Conserved strings in an Ising model with transverse fields on some sites on a tree of five sites

Each site has a spin ½ with Pauli matrices X, Y, Z, and a string is a product of these. Find the lowest eigenvalue E₀, and the next, of
  (a) H = Z₁Z₂ + Z₂Z₃ − Z₂Z₄ − Z₄Z₅ − 2X₄
  (b) H = −2Z₁Z₂ − 2Z₂Z₃ − 2Z₂Z₄ − 2Z₄Z₅ − 3X₅
  (c) H = 2Z₁Z₂ + 2Z₂Z₃ + Z₂Z₄ + 3Z₄Z₅ − X₅
  (d) H = 2Z₁Z₂ + 2Z₂Z₃ + 2Z₂Z₄ + 2Z₄Z₅ − 3X₂

Lower bounds are rounded down. Percentages come from the rounded numbers as printed.

(a) A sum Σ aP of mutually anticommuting strings squares to Σ a², so it is at least −√(Σ a²). Splitting the terms into such groups,
  −2X₄ − Z₂Z₄ ≥ −√(4 + 1) = −√5
  Z₁Z₂ + Z₂Z₃ − Z₄Z₅ ≥ −3 (term by term)
and E₀ ≥ −3 − √5 ≥ −5.2361.

The independent strings q₁ = Z₁Z₂, q₂ = Z₂Z₃ and q₃ = Z₂Z₅ commute with each other and with every term, so each can be set to ±1. Since Z₄Z₅ = q₃·Z₂Z₄, Z₁Z₂ = q₁, Z₂Z₃ = q₂,
  H = q₁ + q₂ + (−1 − q₃)Z₂Z₄ − 2X₄.
Here Z₂Z₄ and X₄ anticommute. In a sector their sum is traceless, and gives a square root with either sign.

Each row is a sector. Its lowest level is the constant, if any, minus the length of each vector of coefficients.
q₁ q₂ q₃ | constant | coefficients of Z₂Z₄, X₄ | lowest level
+ + + | 2 | (−2, −2) | 2 − 2√2 ≈ −0.828
+ + − | 2 | (0, −2) | 0
+ − + | 0 | (−2, −2) | −2√2 ≈ −2.828
+ − − | 0 | (0, −2) | −2
− + + | 0 | (−2, −2) | −2√2 ≈ −2.828
− + − | 0 | (0, −2) | −2
− − + | −2 | (−2, −2) | −2 − 2√2 ≈ −4.828
− − − | −2 | (0, −2) | −4

Each choice of the q's and of the roots' signs holds two states. So E₀ = −2 − 2√2 ≈ −4.8284, with two states. The next level is −4, and the gap is −2 + 2√2 ≈ 0.8284. The first bound was 8.4% too low.

(b) Grouping the terms,
  −3X₅ − 2Z₄Z₅ ≥ −√(9 + 4) = −√13
  −2Z₁Z₂ − 2Z₂Z₃ − 2Z₂Z₄ ≥ −6 (term by term)
and E₀ ≥ −6 − √13 ≥ −9.6056.

The independent strings q₁ = Z₁Z₂, q₂ = Z₂Z₃ and q₃ = Z₂Z₄ commute with each other and with every term, so each can be set to ±1. Since Z₁Z₂ = q₁, Z₂Z₃ = q₂, Z₂Z₄ = q₃,
  H = −2q₁ − 2q₂ − 2q₃ − 2Z₄Z₅ − 3X₅.
Here Z₄Z₅ and X₅ anticommute. In a sector their sum is traceless, and gives a square root with either sign.

q₁ q₂ q₃ | constant | coefficients of Z₄Z₅, X₅ | lowest level
+ + + | −6 | (−2, −3) | −6 − √13 ≈ −9.606
+ + − | −2 | (−2, −3) | −2 − √13 ≈ −5.606
+ − + | −2 | (−2, −3) | −2 − √13 ≈ −5.606
+ − − | 2 | (−2, −3) | 2 − √13 ≈ −1.606
− + + | −2 | (−2, −3) | −2 − √13 ≈ −5.606
− + − | 2 | (−2, −3) | 2 − √13 ≈ −1.606
− − + | 2 | (−2, −3) | 2 − √13 ≈ −1.606
− − − | 6 | (−2, −3) | 6 − √13 ≈ 2.394

Each choice of the q's and of the roots' signs holds two states. So E₀ = −6 − √13 ≈ −9.6056, with two states. The next level is −2 − √13, and the gap is 4. The first bound was already exact.

(c) Grouping the terms,
  −X₅ + 3Z₄Z₅ ≥ −√(1 + 9) = −√10
  2Z₁Z₂ + 2Z₂Z₃ + Z₂Z₄ ≥ −5 (term by term)
and E₀ ≥ −5 − √10 ≥ −8.1623.

As before,
  H = 2q₁ + 2q₂ + q₃ + 3Z₄Z₅ − X₅.

q₁ q₂ q₃ | constant | coefficients of Z₄Z₅, X₅ | lowest level
+ + + | 5 | (3, −1) | 5 − √10 ≈ 1.838
+ + − | 3 | (3, −1) | 3 − √10 ≈ −0.162
+ − + | 1 | (3, −1) | 1 − √10 ≈ −2.162
+ − − | −1 | (3, −1) | −1 − √10 ≈ −4.162
− + + | 1 | (3, −1) | 1 − √10 ≈ −2.162
− + − | −1 | (3, −1) | −1 − √10 ≈ −4.162
− − + | −3 | (3, −1) | −3 − √10 ≈ −6.162
− − − | −5 | (3, −1) | −5 − √10 ≈ −8.162

Each choice of the q's and of the roots' signs holds two states. So E₀ = −5 − √10 ≈ −8.1623, with two states. The next level is −3 − √10, and the gap is 2. The first bound was already exact.

(d) Grouping the terms,
  −3X₂ + 2Z₁Z₂ ≥ −√(9 + 4) = −√13
  2Z₂Z₃ + 2Z₂Z₄ + 2Z₄Z₅ ≥ −6 (term by term)
and E₀ ≥ −6 − √13 ≥ −9.6056.

The independent strings q₁ = Z₁Z₃, q₂ = Z₁Z₄ and q₃ = Z₄Z₅ commute with each other and with every term, so each can be set to ±1. Since Z₂Z₃ = q₁·Z₁Z₂, Z₂Z₄ = q₂·Z₁Z₂, Z₄Z₅ = q₃,
  H = 2q₃ + (2 + 2q₁ + 2q₂)Z₁Z₂ − 3X₂.
Here Z₁Z₂ and X₂ anticommute. In a sector their sum is traceless, and gives a square root with either sign.

q₁ q₂ q₃ | constant | coefficients of Z₁Z₂, X₂ | lowest level
+ + + | 2 | (6, −3) | 2 − 3√5 ≈ −4.708
+ + − | −2 | (6, −3) | −2 − 3√5 ≈ −8.708
+ − + | 2 | (2, −3) | 2 − √13 ≈ −1.606
+ − − | −2 | (2, −3) | −2 − √13 ≈ −5.606
− + + | 2 | (2, −3) | 2 − √13 ≈ −1.606
− + − | −2 | (2, −3) | −2 − √13 ≈ −5.606
− − + | 2 | (−2, −3) | 2 − √13 ≈ −1.606
− − − | −2 | (−2, −3) | −2 − √13 ≈ −5.606

Each choice of the q's and of the roots' signs holds two states. So E₀ = −2 − 3√5 ≈ −8.7082, with two states. The next level is −2 − √13, and the gap is 3√5 − √13 ≈ 3.1027. The first bound was 10% too low.